He⁺ in a hard sphere with a square-planar field

In atomic units and without spin, H = ½p² − 2/r + 10(x⁴ − 6x²y² + y⁴) in the continuum ball r < 1, with ψ = 0 at its wall. Enclose E, the lowest level with L_z ≡ 2 mod 4, odd parity in y and odd parity in z. Levels are counted within that sector.

Bounds are rounded outwards (lower ones and floors down, upper ones up). Gaps come from the printed numbers.

Split off U = 10(x⁴ − 6x²y² + y⁴), which is at least −10 in the ball. The rest separates, and local energies bound its first levels:
level | orbital (m) | at least | with U = −10
1 | 4f (2) | 21.36 | 11.36
2 | 6h (2) | 40.98 | 30.98
3 | 5f (2) | 50.52 | 40.52

Try f = r³(1 − r)Y(3, 2), where Y(ℓ, m) are normalized spherical harmonics with Condon–Shortley signs, taken real and going as sin mφ.
  (x⁴ − 6x²y² + y⁴)Y(3, 2) = r⁴[−(8/33)Y(3, 2) + (16√11/429)Y(5, 2) + (4√858/429)Y(7, 6) − (0.022839)Y(7, 2)], and ⟨r⁴⟩ = 33/91.
With ⟨½p²⟩ = 55/2 and ⟨1/r⟩ = 11/8, E ≤ 27.5 − 2.75 − 80/91 ≤ 23.88, and the variance is 373.4. Temple's bound E ≥ ⟨H⟩ − variance/(ρ − ⟨H⟩) needs a floor ρ under level 2 but above ⟨H⟩, and 30.98 is one.

To raise it, replace U by sU − 10(1 − s), so that every level rises with s. A floor ρ for one level then stays valid at larger s. There, each negative root of (H − ρ)v = μ(H − ρ)²v in a basis gives a floor ρ + 1/μ for one of the levels below (Lehmann). With 100 polynomials, and each s chosen beforehand from their Ritz values:
s | floor used | new floors, from level 1 | seconds, given the matrices
1 | 40.52 for level 3 | 20.71, 40.26 | 0.004
With ρ = 40.26 as the floor for level 2, the single function f gives about 23.871 − 373.4/16.39, so E ≥ 1. Two orthogonal functions, each normalized, do better:
function | row of H | row of H² | coefficient
r³(1 − r)Y(3, 2) | 23.8709, 11.5121 | 943.255, 1971.966 | 20
r³(1 − r)(r − 3/4)Y(3, 2) | 11.5121, 63.1324 | 1971.966, 8057.069 | −5
That mixture has ⟨H⟩ ≈ 8824.25/425 ≈ 20.7629, ⟨H²⟩ ≈ 184335.525/425 ≈ 433.731 and variance 2.63, so 20.62 ≤ E ≤ 20.77.

Lehmann's lower bound is Temple's for the best mixture. Here it and Ritz's upper bound use polynomials in r, x, y and z that vanish at the wall, and Δ ≈ 19.6 is the distance to level 2.
degree | functions | Lehmann from 30.98 | Lehmann from 40.26 | Ritz | gap/Δ | seconds, given the matrices
4 | 1 | −29 | 1 | 24 | 1.2 | 0.003
5 | 2 | 20.51 | 20.62 | 20.75 | 0.0066 | 0.003
6 | 4 | 20.55 | 20.645 | 20.739 | 0.0048 | 0.003
7 | 6 | 20.651 | 20.688 | 20.729 | 0.0021 | 0.003
8 | 10 | 20.668 | 20.699 | 20.717 | 9.2e-4 | 0.003
10 | 20 | 20.71104 | 20.711151 | 20.711243 | 4.7e-6 | 0.003
12 | 35 | 20.711165 | 20.711199 | 20.711232 | 1.7e-6 | 0.003
14 | 56 | 20.711228457 | 20.711228482 | 20.711228511 | 1.5e-9 | 0.004

The best function has ⟨x⁴ − 6x²y² + y⁴⟩ ≈ −0.0687 (f has −0.0879), and its largest weights are 0.99924 on Y(3, 2), 3.8e-4 on Y(5, 2), 3.7e-4 on Y(7, 6) and 4.0e-6 on Y(7, 2) (uncertified).

Scaling the applied field:
factor | steps in s | level 2's floor before | after | lower | upper
0.1 | 0 | 39.98 | 39.98 | 21.3052 | 21.3053
0.3 | 1 | 37.98 | 40.77 | 21.1774 | 21.1775
0.7 | 1 | 33.98 | 40.48 | 20.9146 | 20.9147
1 | 1 | 30.98 | 40.26 | 20.7112 | 20.7113
1.3 | 1 | 27.98 | 40.03 | 20.5021 | 20.5022